A conformal image of the disc, of degree 9 and with twofold symmetry

The region is the image of |z| < 1 under f = z + z³/12 + z⁵/40 + 3z⁷/56 − z⁹/36. Bound the lowest eigenvalue λ of the continuum −∇² with a hard wall.

Bounds are rounded outwards (lower ones down, upper ones up). Gaps and percentages come from the printed bounds.

Here f′ = 1 + z²/4 + z⁴/8 + 3z⁶/8 − z⁸/4, and 1/4 + 1/8 + 3/8 + 1/4 ≤ 1, so Re f′ > 0 and f is one-to-one. Pulled back to the disc, with z = r exp(iθ), the problem is −∇²ψ = λ|f′|²ψ. The area is π(1 + 1/48 + 1/320 + 9/448 + 1/144) ≤ 1.05100π, so with j = 2.4048255…, Faber–Krahn gives λ ≥ j²/1.05100 ≥ 5.502. The trial state 1 − r² gives λ ≤ 1/(1/6 + 1/960 + 1/13440 + 1/3584 + 1/15840) ≤ 5.948. The torsion function solves −∇²w₁ = |f′|² term by term:

source | term of w₁ | ∫source×w₁/π
1 | (1 − r²)/4 | 0.127234
r⁴/16 | (1 − r⁶)/576 | 0.001336
r⁸/64 | (1 − r¹⁰)/6400 | 0.000134
9r¹²/64 | 9(1 − r¹⁴)/12544 | 0.000649
r¹⁶/16 | (1 − r¹⁸)/5184 | 0.000180
r²/2 × cos 2θ | (r² − r⁴)/24 × cos 2θ | 0.000903
r⁶/16 × cos 2θ | (r² − r⁸)/960 × cos 2θ | 0.000045
3r¹⁰/32 × cos 2θ | 3(r² − r¹²)/4480 × cos 2θ | 0.000036
−3r¹⁴/16 × cos 2θ | −(r² − r¹⁶)/1344 × cos 2θ | −0.000045
r⁴/4 × cos 4θ | (r⁴ − r⁶)/80 × cos 4θ | 0.000069
3r⁸/16 × cos 4θ | (r⁴ − r¹⁰)/448 × cos 4θ | 0.000028
−r¹²/16 × cos 4θ | −(r⁴ − r¹⁴)/2880 × cos 4θ | −0.000006
3r⁶/4 × cos 6θ | 3(r⁶ − r⁸)/112 × cos 6θ | 0.000161
−r¹⁰/8 × cos 6θ | −(r⁶ − r¹²)/864 × cos 6θ | −0.000017
−r⁸/2 × cos 8θ | −(r⁸ − r¹⁰)/72 × cos 8θ | 0.000039

The last column adds up to m₁ ≤ 0.13075. The disc with the same torsional rigidity πm₁ has a lower level (Kohler-Jobin), so λ ≥ j²/√(8m₁) ≥ 5.6545. Iterate −∇²wₙ₊₁ = |f′|²wₙ exactly, with mₙ = ∫|f′|²wₙ/π and m₀ = area/π. Then wₙ has the energy m₂ₙ₋₁/m₂ₙ, an upper bound, and the variance m₂ₙ₋₂/m₂ₙ − (m₂ₙ₋₁/m₂ₙ)². From below, Payne–Rayner's (∫ψ)² ≥ (4π/λ)∫ψ² gives λ²ⁿ⁺¹ ≥ 4/m₂ₙ, and Temple can use λ₂ ≥ 11, twice Faber–Krahn's bound (Krahn–Szegő).

n | m₂ₙ₋₁ | m₂ₙ | variance | Payne–Rayner | Temple | upper | Temple's gap/upper | time so far
1 | 0.130745188 | 0.0219422690 | 12.393 | 5.6701 | 3.500 | 5.959 | 41% | 4 ms
2 | 0.00380552370 | 0.000663632609 | 0.18 | 5.7019 | 5.700 | 5.735 | 0.61% | 30 ms
3 | 0.000115848866 | 2.02276964×10⁻⁵ | 0.0068 | 5.7093 | 5.7259 | 5.72724 | 0.023% | 0.1 s

The best mixtures of the first two, three and four iterates put λ in [5.711, 5.729], [5.726854, 5.726931] and [5.726921, 5.726923]. Against the last upper bound, Faber–Krahn is 3.9% too low, and Kohler-Jobin 1.3%.